An electron and two charges in a hard spheroid

Let r₁ and r₂ be the distances from z = −0.25 and z = 0.25 on the axis. An electron is kept to r₁ + r₂ < 0.75, with ψ = 0 on the boundary and H = −½∇² + 1/r₁ − 1/r₂, in effective atomic units. Enclose E, the lowest level with L_z = 0, in the 3D continuum.

Bounds are rounded outwards (lower ones down, upper ones up), as are the least and greatest ratios before they are added. Gaps come from the printed numbers.

Removing the wall and the repulsion gives E ≥ −1/2.

With ξ, η = (r₁ ± r₂)/0.5 and ψ = f(ξ)g(η), 2r₁r₂(H − ε)ψ/ψ = α(ξ) + β(η), where
  αf = (1 − ξ²)f″ − 2ξf′ − 0.125εξ²f,
  βg = (η² − 1)g″ + 2ηg′ + (0.125εη² − η)g.
For positive f and g that vanish at the wall, min α + min β ≥ 0 proves E ≥ ε, and max α + max β ≤ 0 proves E ≤ ε, since (H − ε)ψ/ψ then has one sign (Barta). Put ξ = 1 + ½t in f and η = 1 − 2t in g, with derivatives in t from now on. When a quotient's numerator and denominator are expanded in t^j(1 − t)^(n − j), it is a weighted mean of the ratios of their coefficients.

At ε = 49:
  αf = −(4t + t²)f″ − (4 + 2t)f′ − (6.125 + 6.125t + 1.53125t²)f, and a finite α needs f″(1) = −(6/5)f′(1),
  f = (1 − t)(15 − 4t − t²) = 15 − 19t + 3t² + t³,
  α = (−15.875 − 1.375t + 19.65625t² + 12.25t³ + 1.53125t⁴)/(15 − 4t − t²),
  with ratios −15.875/15 ≈ −1.058, −64.875/56 ≈ −1.158, −79.71875/77 ≈ −1.035, −16.0625/46 ≈ −0.349, 16.1875/10 ≈ 1.619.
  βg = −(t − t²)g″ − (1 − 2t)g′ + (5.125 − 22.5t + 24.5t²)g,
  g = 2 + 6t − t² − 14t³ + 3t⁴ + 9t⁵ − 4t⁶,
  β = (4.25 + 1.75t + 28.875t² − 118.25t³ + 140.875t⁴ + 49.625t⁵ − 317.5t⁶ + 310.5t⁷ − 98t⁸)/(2 + 6t − t² − 14t³ + 3t⁴ + 9t⁵ − 4t⁶),
  with ratios 4.25/2 ≈ 2.125, 35.75/22 ≈ 1.625, 160.125/97 ≈ 1.651, 329.75/218 ≈ 1.513, 341.5/268 ≈ 1.274, 307.375/183 ≈ 1.680, 83/68 ≈ 1.221, 16.125/13 ≈ 1.240, 2.125/1 ≈ 2.125.
Since −1.16 + 1.22 > 0, E ≥ 49.

At ε = 58:
  αf = −(4t + t²)f″ − (4 + 2t)f′ − (7.25 + 7.25t + 1.8125t²)f,
  f = (1 − t)(15 − 3t − 3t² + t³) = 15 − 18t + 4t³ − t⁴,
  α = (−36.75 + 21t − 19.6875t² − 0.0625t³ − 1.8125t⁴ − 1.8125t⁵)/(15 − 3t − 3t² + t³),
  with ratios −36.75/15 ≈ −2.450, −162.75/72 ≈ −2.260, −303.1875/135 ≈ −2.246, −300.625/124 ≈ −2.424, −160.75/56 ≈ −2.871, −39.125/10 ≈ −3.913.
  βg = −(t − t²)g″ − (1 − 2t)g′ + (6.25 − 27t + 29t²)g,
  g = 2 + 9t − t² − 19t³ + 17t⁵ − 7t⁶,
  β = (3.5 + 24.25t − 26.25t² − 58.75t³ + 59t⁴ + 317.25t⁵ − 796.75t⁶ + 682t⁷ − 203t⁸)/(2 + 9t − t² − 19t³ + 17t⁵ − 7t⁶),
  with ratios 3.5/2 ≈ 1.750, 52.25/25 ≈ 2.090, 241.5/118 ≈ 2.047, 489/276 ≈ 1.772, 465.25/345 ≈ 1.349, 485.5/234 ≈ 2.075, 135/84 ≈ 1.607, 22.75/15 ≈ 1.517, 1.25/1 ≈ 1.250.
Since −2.24 + 2.09 < 0, E ≤ 58.

Polynomials fitted to flatten α and β do better, and are checked exactly. Numerical solutions guide the fits and each ε. The ranges are taken at ε ≈ E, and gaps are relative to the rise 53.8 above the free level for charge 1.
degree | range of α | range of β | lower | upper | relative gap | seconds
2 | 1.5 | 2.4 | 37 | 90 | 0.99 | 0.2
3 | 0.70 | 1.5 | 45 | 69 | 0.45 | 0.2
4 | 0.014 | 0.30 | 52.1 | 54.8 | 0.050 | 0.2
6 | 3.6e-5 | 0.016 | 53.20 | 53.33 | 0.0024 | 0.1
8 | 5.3e-8 | 4.7e-4 | 53.2626 | 53.2664 | 7.1e-5 | 0.1
11 | 1.5e-11 | 1.6e-6 | 53.264499 | 53.264512 | 2.4e-7 | 0.2
15 | 5.6e-15 | 1.3e-10 | 53.2645057918 | 53.2645057929 | 2.0e-11 | 0.2
α and β approach the separation constants −1.655 and 1.655 (uncertified).

Scaling the wall and both foci together:
focus's z | lower | upper
0.175 | 109.09576 | 109.09577
0.225 | 65.84725 | 65.84726
0.25 | 53.26450 | 53.26451
0.35 | 26.98998 | 26.98999